A wire network of nine cells at flux 1/2 per square

· 1 2 3 ·
4 5 6 7 8
9 9 · · ·

Equal digits mark the unit squares of one cell, and thin wires follow the cells' outlines. With f = 1/2 flux quanta per square, bound the lowest eigenvalue λ of (−i d/ds − a)², where a is the vector potential along a wire and junctions are Kirchhoff. In a superconductor, λ sets the Little–Parks shift of Tc.

Bounds are rounded outwards (lower ones down, upper ones up). Percentages come from the printed bounds.

From the picture's lower left corner, the junctions are at A(2, 3), B(3, 3), C(1, 2), D(2, 2), E(3, 2), F(4, 2), G(0, 1), H(1, 1), I(2, 1), J(3, 1), K(4, 1). A ring of length P whose flux is δ from an integer costs at least (2πδ/P)². Share out each wire's kinetic energy among rings:

cells enclosed | wires | P | flux | level | share | share×level ≥
1 | AC AD CD | 4 | 1/2 | π²/16 | 1/4 | 0.154
2 | AB AD BE DE | 4 | 1/2 | π²/16 | 1/4 | 0.154
3 | BE BF EF | 4 | 1/2 | π²/16 | 1/4 | 0.154
6 | DE DI EJ IJ | 4 | 1/2 | π²/16 | 1/4 | 0.154
7 | EF EJ FK JK | 4 | 1/2 | π²/16 | 1/4 | 0.154
8 | FK FK′ | 4 | 1/2 | π²/16 | 1/4 | 0.154
4, 9 | CG CH GI HI | 8 | 3/2 | π²/64 | 1/2 | 0.077
5, 9 | CD CH DI GH GI | 8 | 3/2 | π²/64 | 1/2 | 0.077
1, 4, 5 | AC AD CG DI GH HI | 8 | 3/2 | π²/64 | 1/4 | 0.038
4, 5, 6 | CD CG DE EJ GH HI IJ | 8 | 3/2 | π²/64 | 1/4 | 0.038

No wire's shares may exceed 1 in all, and each wire collects share×level from every ring through it. The phase θ is for later.

wire | cells beside it | ℓ | θ = 2πf∫x dy | share used | cost per probability
AB | 2 | 1 | 0 | 1/4 | 0.154
AC | 1 | 2 | −π | 1/2 | 0.154 + 0.038 = 0.192
AD | 1, 2 | 1 | −2π | 3/4 | 0.154 + 0.154 + 0.038 = 0.346
BE | 2, 3 | 1 | −3π | 1/2 | 0.154 + 0.154 = 0.308
BF | 3 | 2 | −4π | 1/4 | 0.154
CD | 1, 5 | 1 | 0 | 1 | 0.154 + 0.077 + 0.038 = 0.269
CG | 4 | 2 | 0 | 1 | 0.077 + 0.038 + 0.038 = 0.153
CH | 4, 5 | 1 | −π | 1 | 0.077 + 0.077 = 0.154
DE | 2, 6 | 1 | 0 | 3/4 | 0.154 + 0.154 + 0.038 = 0.346
DI | 5, 6 | 1 | −2π | 1 | 0.154 + 0.077 + 0.038 = 0.269
EF | 3, 7 | 1 | 0 | 1/2 | 0.154 + 0.154 = 0.308
EJ | 6, 7 | 1 | −3π | 3/4 | 0.154 + 0.154 + 0.038 = 0.346
FK | 7, 8 | 1 | −4π | 1/2 | 0.154 + 0.154 = 0.308
FK′ | 8 | 3 | −5π | 1/4 | 0.154
GH | 4, 9 | 1 | 0 | 1 | 0.077 + 0.038 + 0.038 = 0.153
GI | 9 | 4 | 2π | 1 | 0.077 + 0.077 = 0.154
HI | 5, 9 | 1 | 0 | 1 | 0.077 + 0.038 + 0.038 = 0.153
IJ | 6 | 1 | 0 | 1/2 | 0.154 + 0.038 = 0.192
JK | 7 | 1 | 0 | 1/4 | 0.154

The cheapest wire bounds the whole, so λ ≥ 0.153, set by CG, GH and HI. From above, London's trial state has constant modulus. If its phase winds (0, 1, 0, 0, 1, 0, 1, 0, 1) times around the cells, its loop currents 2πj obey Kirchhoff's equations, with lengths as resistances and winding − flux as the source:

4j₁ − j₂ − j₅ = −1/2
−j₁ + 4j₂ − j₃ − j₆ = 1 − 1/2
−j₂ + 4j₃ − j₇ = −1/2
4j₄ − j₅ − j₉ = −1/2
−j₁ − j₄ + 4j₅ − j₆ − j₉ = 1 − 1/2
−j₂ − j₅ + 4j₆ − j₇ = −1/2
−j₃ − j₆ + 4j₇ − j₈ = 1 − 1/2
−j₇ + 4j₈ = −1/2
−j₄ − j₅ + 6j₉ = 1 − 1

Thus j ≈ (−0.10018, 0.05326, −0.09914, −0.11643, 0.04600, −0.08764, 0.05019, −0.11245, −0.01174), and Σj×(right side) ≈ 0.3326. Times 4π², over the total length 27, this gives λ ≤ 0.4864. The windings (0, 1, 0, 0, 1, 0, 1, 1, 1) give the next-lowest value, 0.5523.

Solving on each wire gives an exact count. The levels below k² number Σ⌊kℓ/π⌋ plus the negative pivots of the Hermitian matrix with diagonal Σ cot kℓ and off-diagonals −Σexp(iθ)/sin kℓ.

Here every kℓ is below π, so only the pivots count.

k | pivots, A to K | count
0.4878 | 4.45, 3.42, 4.70, 5.80, 5.74, 3.74, 1.82, 3.30, 1.02, 1.28, 0.037 | 0
0.4879 | 4.45, 3.42, 4.70, 5.80, 5.74, 3.74, 1.82, 3.30, 1.01, 1.27, −0.0025 | 1

The count gives 0.237948 ≤ λ ≤ 0.238047. The rings reach 64% of that upper bound, and London's exceeds it by 104%.

The three methods at this and other fields:

flux f | rings' bound, best shares | λ | London's bound | windings
1/12 | 0.0405 | 0.0688 to 0.0689 | 0.0704 | (0, 0, 0, 0, 0, 0, 0, 0, 0)
1/6 | 0.111 | 0.209 to 0.210 | 0.269 | (0, 0, 0, 0, 0, 0, 0, 0, 1)
1/4 | 0.145 | 0.267 to 0.268 | 0.394 | (0, 0, 0, 0, 0, 1, 0, 0, 1)
1/3 | 0.105 | 0.271 to 0.272 | 0.492 | (0, 1, 0, 0, 0, 0, 1, 0, 1)
5/12 | 0.0685 | 0.248 to 0.249 | 0.462 | (0, 1, 0, 0, 1, 0, 1, 0, 1)
1/2 | 0.154 | 0.237948 to 0.238047 | 0.487 | (0, 1, 0, 0, 1, 0, 1, 0, 1)